Bounds on the magnetization of the Kondo lattice model on the distorted diamond chain at n = 1

Spin-½ electrons move on an infinite one-dimensional lattice with sites A, B and C in each cell. Each site i also has a localized spin ½, labelled i′. Each cell's bonds, with the far end's cell offset in brackets, are of two types:
  α (strong sides): A–B, C–A(1), with t = 1
  β (weak sides): A–C, B–A(1), with t = 0.5
Coordination numbers are 4 for A, and 2 for B and C.

  H = −Σ_bonds t T_ij + Σ_sites J_K S_i·S_i′,

with T_ij = Σ_σ (c†_iσ c_jσ + h.c.) and S_i the spin at i. Here J_K = 1.5. There is n = 1 electron per site. Let m be twice the total Sᶻ per site, and e(m) the lowest energy per site at that m. How large can m be in a ground state, with and without a field term −b m?

Bounds are rounded outwards (lower ones down, upper ones up), the lines' intercepts down and trial values Φ up; a tiny safety margin can shift even round values. Percentages come from the printed numbers, and the percentage of saturation is rounded up.

Lower bounds come from Anderson's argument. In a symmetry-averaged state equivalent terms have equal means, so one cell of H − 2bSᶻ has the same mean as any cluster operator h with the same total coefficient for each type of term. That mean is at least the lowest level of h over all particle numbers. The equivalent sites are B ~ C. The coefficients are optimized on the sites A0 B0 A1, and then on A0 B0 C0 A1, in 0.6 s a point. Sites are named by position, so B1 is site B of cell 1. Upper bounds are from matrix-product states of bond dimension up to 56. The gap between the two is given relative to the energy 0.376 that the lowest trial state gains over uncorrelated sites, filled at random so as to minimize just the on-site terms. These have energy −1.125.

At m = 1/3, with sites numbered from 1 as listed, the coefficients on three sites, at b = 0.12, round to
  h = −2 T_12 − T_23 + 1.33 S_1·S_1′ + 0.17 S_3·S_3′ + 3 S_2·S_2′ − 0.32 Sᶻ_1 + 0.08 Sᶻ_3 − 0.19 Sᶻ_1′ − 0.05 Sᶻ_3′ − 0.48 Sᶻ_2 − 0.48 Sᶻ_2′.
With 0, 1, 2, … electrons the lowest levels are about −0.36, −3.80, −5.16, −5.305, −5.16, −3.80, −0.36. The proved minimum gives e ≥ [−5.3048 + 0.12]/3 ≥ −1.729.

At m = 5/3, the coefficients on three sites, at b = 2.52, round to
  h = −2 T_12 − T_23 + 0.75 S_1·S_1′ + 0.75 S_3·S_3′ + 3 S_2·S_2′ − 3.23 Sᶻ_1 − 1.81 Sᶻ_3 − 2.53 Sᶻ_1′ − 2.51 Sᶻ_3′ − 10.08 Sᶻ_2 − 10.08 Sᶻ_2′.
The levels are about −7.56, −13.05, −13.976, −13.995, −13.976, −13.05, −7.56. The proved minimum gives e ≥ [−13.9951 + 2.52 × 5]/3 ≥ −0.466. A separate certificate, not shown, has less rounded coefficients, and its own minimum over all particle numbers gives −0.464.

The table's other lower bounds, including all those on 4 sites, come from separate certificates that are not shown. Unless stated otherwise, what follows uses the better lower bound in each row. Full polarization is m = 2. Each certificate holds at every m, as a line of slope b below e(m).
m | lower bound, 3 sites | lower bound, 4 sites | upper bound | gap | the better bound's line
0 | −1.746 | −1.649 | −1.501 | 39% | −1.649
1/3 | −1.729 | −1.591 | −1.429 | 43% | −1.656 + 0.195m
2/3 | −1.677 | −1.507 | −1.340 | 44% | −1.711 + 0.306m
1 | −1.550 | −1.396 | −1.122 | 73% | −2.044 + 0.648m
4/3 | −1.226 | −1.026 | −0.902 | 33% | −2.592 + 1.174m
5/3 | −0.464 | −0.463 | −0.399 | 17% | −4.652 + 2.513m
The fully polarized state is a single product state, with e(2) = 0.375 exactly.

Without a field, no line may lie above a trial energy at the ground state's m. Here the state with m = 0 reaches −1.501, so m ≤ (−1.501 + 1.711)/0.306 ≤ 0.69. That is 35% of saturation at most. By convexity and spin reversal e(0) is the minimum, so full polarization costs at least 0.375 + 1.501 = 1.876 and at most 0.375 + 1.649 = 2.024 per site. To beat the state with m = 5/3, saturation needs b ≥ (0.375 + 0.399)/(1/3) ≥ 2.322.

In a field, m minimizes e − bm. A line a + sm and a trial value Φ of e − bm then require a + (s − b)m ≤ Φ.
  At b = 0.5 the state with m = 2/3 reaches −1.673, so m ≥ (−1.673 + 1.656)/(0.195 − 0.5) ≥ 0.05 and m ≤ (−1.673 + 2.592)/(1.174 − 0.5) ≤ 1.37.
  At b = 1 the state with m = 4/3 reaches −2.235, so m ≥ (−2.235 + 1.711)/(0.306 − 1) ≥ 0.75 and m ≤ (−2.235 + 4.652)/(2.513 − 1) ≤ 1.60.
  At b = 1.5 the state with m = 4/3 reaches −2.902, so m ≥ (−2.902 + 2.044)/(0.648 − 1.5) ≥ 1.00 and m ≤ (−2.902 + 4.652)/(2.513 − 1.5) ≤ 1.73.
  At b = 2 the state with m = 5/3 reaches −3.732, so m ≥ (−3.732 + 2.592)/(1.174 − 2) ≥ 1.38 and m ≤ (−3.732 + 4.652)/(2.513 − 2) ≤ 1.80.

Convexity also brackets the field that holds a given m between chords (lower limits under 0.01 are left out):
  m = 1/3: b ≤ (−0.902 + 1.591) ≤ 0.69
  m = 2/3: b ≤ (−0.902 + 1.507)/(2/3) ≤ 0.91
  m = 1: b ≥ (−1.396 + 1.501) ≥ 0.10 and b ≤ (−0.902 + 1.396)/(1/3) ≤ 1.49
  m = 4/3: b ≥ (−1.026 + 1.340)/(2/3) ≥ 0.47 and b ≤ (−0.399 + 1.026)/(1/3) ≤ 1.89
  m = 5/3: b ≥ (−0.463 + 0.902)/(1/3) ≥ 1.31 and b ≤ (0.375 + 0.463)/(1/3) ≤ 2.52